The ground-state spin of Fe₁₀ as a 10-site fragment of the triangular lattice

Sites 1, 2, 3, 5, 6, 7, 8 are Fe²⁺ (s = 2); sites 4, 9, 10 are Fe³⁺ (s = 5/2). H = Σ J Sᵢ·Sⱼ over 17 bonds (model values, cm⁻¹):
J = 50 on 9–10
J = 20 on 1–4, 2–4, 3–4, 4–5, 4–6, 4–7, 8–9, 8–10
J = 10 on 1–2, 1–3, 2–5, 3–6, 5–7, 6–7, 6–8, 7–8
Without diagonalizing, which total spin from 1/2 to 43/2 has the least energy E(S)? M is the total Sᶻ.

Bounds are rounded outwards (lower ones down, upper ones up). Differences and the percentage come from the printed bounds.

Lieb–Mattis fails on the loop 1–2–4–1, with its 3 antiferromagnetic bonds. A best collinear state turns 4, 8, 9 down and frustrates 1–2, 1–3, 2–5, 3–6, 5–7, 6–7, 8–9, for an energy −1432.5 + 2×340 = −752.5 and |M| = 15/2.

S(A) sums the spins on the sites A, and a ⊗ b → c gives the sizes of two spins and of their sum. In a coupled state Sᵢ acts as gᵢS(A) (projection theorem), with g = 1 at first. Joining A to B adds the energy K times the product S(A)·S(B), where K = Σ J gᵢgⱼ over the bonds between them:
  Align S(1,5,6) to 6: g = 1/3.
  Align S(2,3,7) to 6: g = 1/3.
  Align S(4,8) to 9/2: g = 4/9 for s = 2 and 5/9 for s = 5/2.
  S(1,5,6) with S(2,3,7), 6 ⊗ 6 → 8: product (72 − 42 − 42)/2 = −6, K = 6×10×(1/3)×(1/3) = 20/3, energy −40; g scales by 1/2 and 1/2.
  S₉ with S₁₀, 5/2 ⊗ 5/2 → 0: product (0 − 8.75 − 8.75)/2 = −8.75, K = 50, energy −437.5.
  S(1,2,3,5,6,7) with S(4,8), 8 ⊗ 9/2 → 7/2: product (15.75 − 72 − 24.75)/2 = −40.5, K = 6×20×(1/6)×(5/9) + 2×10×(1/6)×(4/9) = 340/27, energy −510.
So min E ≤ −40 − 437.5 − 510 = −987.5, with S = 7/2 carried by S(1…8). A matrix-product state certifies E(7/2) ≤ −1003.6. Any sector with a lower bound above that is out.

Split H − 60M into solvable pieces, whose minima add up to a lower bound. M′ is a piece's own M:
  10 S₁·S₃ − 40M′ is least at 2 ⊗ 2 → 3: 10×0 − 40×3 = −120; likewise S₂·S₅
  30 S₉·S₁₀ − 40M′ is least at 5/2 ⊗ 5/2 → 1: 30×(−7.75) − 40×1 = −272.5
  10 S₄·S(1,2,3,5,6,7) is least at 5/2 ⊗ 12 → 19/2: 10×(−32.5) = −325
  5 S(1,2,4)² − 20M′ is least at spin 3/2: 5×3.75 − 20×(3/2) = −11.25
  5 S(3,4,6)² − 20M′ is least at spin 3/2: 5×3.75 − 20×(3/2) = −11.25; likewise S(4,5,7)²
  5 S(6,7,8)² − 40M′ is least at spin 3: 5×12 − 40×3 = −60
  10 S(8,9,10)² − 20M′ is least at spin 0: 10×0 − 20×0 = 0
Bonds in several pieces get their full J: 2×10 = 20 on 1–4, 3–4, 4–6; 30 + 20 = 50 on 9–10 (and bonds equivalent by symmetry). The pieces' fields total 40 + 20 = 60 on 1, 2, 3, 5…10; 3×20 = 60 on 4. Subtract the squares' s(s+1) terms, 636.25. The sum is −2×120 − 272.5 − 325 − 11.25 − 2×11.25 − 60 − 636.25 = −1567.5, so at M = S, E(S) ≥ −1567.5 + 60S. That reaches −1003.6 at S ≈ 9.40, and excludes S ≥ 19/2.

A moment bound minimizes ⟨H⟩ requiring only ⟨O†O⟩ ≥ 0 for spin polynomials O of a given degree (at degree 3, scalars and vectors on connected sites), and that S² acts as S(S+1) in the moments used. Optimality adds two facts about a sector's lowest state: ⟨[H, Sᵢ·Sⱼ×Sₖ]⟩ = 0, and ⟨[O, [H, O]]⟩ ≥ 0 for O = Σ c Sᵢ·Sⱼ. Certified bounds on E(S) (costs are for S = 7/2), with a dash where one wasn't run:
S | multiplets | degree 1 (22 moments, <0.1 s) ≥ | degree 2 (416, 0.2 s) ≥ | + optimality (416, 0.6 s) ≥ | + degree 3 (2104, 5 s) ≥ | trial ≤
1/2 | 55,650 | −1109.1 | −984.8 | – | – | –
3/2 | 104,930 | −1134.6 | −1000.9 | – | – | –
5/2 | 142,626 | −1152.7 | −1010.9 | −1010.1 | −1006.7 | −1002.3
7/2 | 165,549 | −1164.6 | −1015.0 | −1014.1 | −1010.6 | −1003.6
9/2 | 172,935 | −1170.4 | −1013.0 | −1012.1 | −1008.6 | −1002.4
11/2 | 166,320 | −1170.2 | −1005.0 | −1004.2 | −1000.6 | –
13/2 | 148,960 | −1164.1 | −990.7 | – | – | –
15/2 | 124,985 | −1151.9 | −969.9 | – | – | –
17/2 | 98,532 | −1133.6 | −941.9 | – | – | –
The spins not listed are already excluded.

Degree 1 removes none; degree 2 removes S = 1/2, 3/2, 13/2, 15/2 and 17/2; optimality removes none; degree 3 removes S = 11/2. E(7/2) is enclosed to 7 cm⁻¹ (0.70% of 1003.6). The bounds don't decide among S = 5/2, 7/2 and 9/2. The trial energy for S = 9/2 is 1.2 cm⁻¹ above that for 7/2, and E(9/2) is enclosed to 6.2. The collinear 15/2 is ruled out.

Uncertified mean ⟨Sᶻᵢ⟩ at M = S = 7/2 in the last relaxation (trial state in brackets): 0.97 (1.02) on {1,2}, 0.98 (1.08) on {3,5}, −1.94 (−1.94) on {4}, 1.32 (1.35) on {6,7}, −1.42 (−1.46) on {8}, 0.16 (0.00) on {9,10}.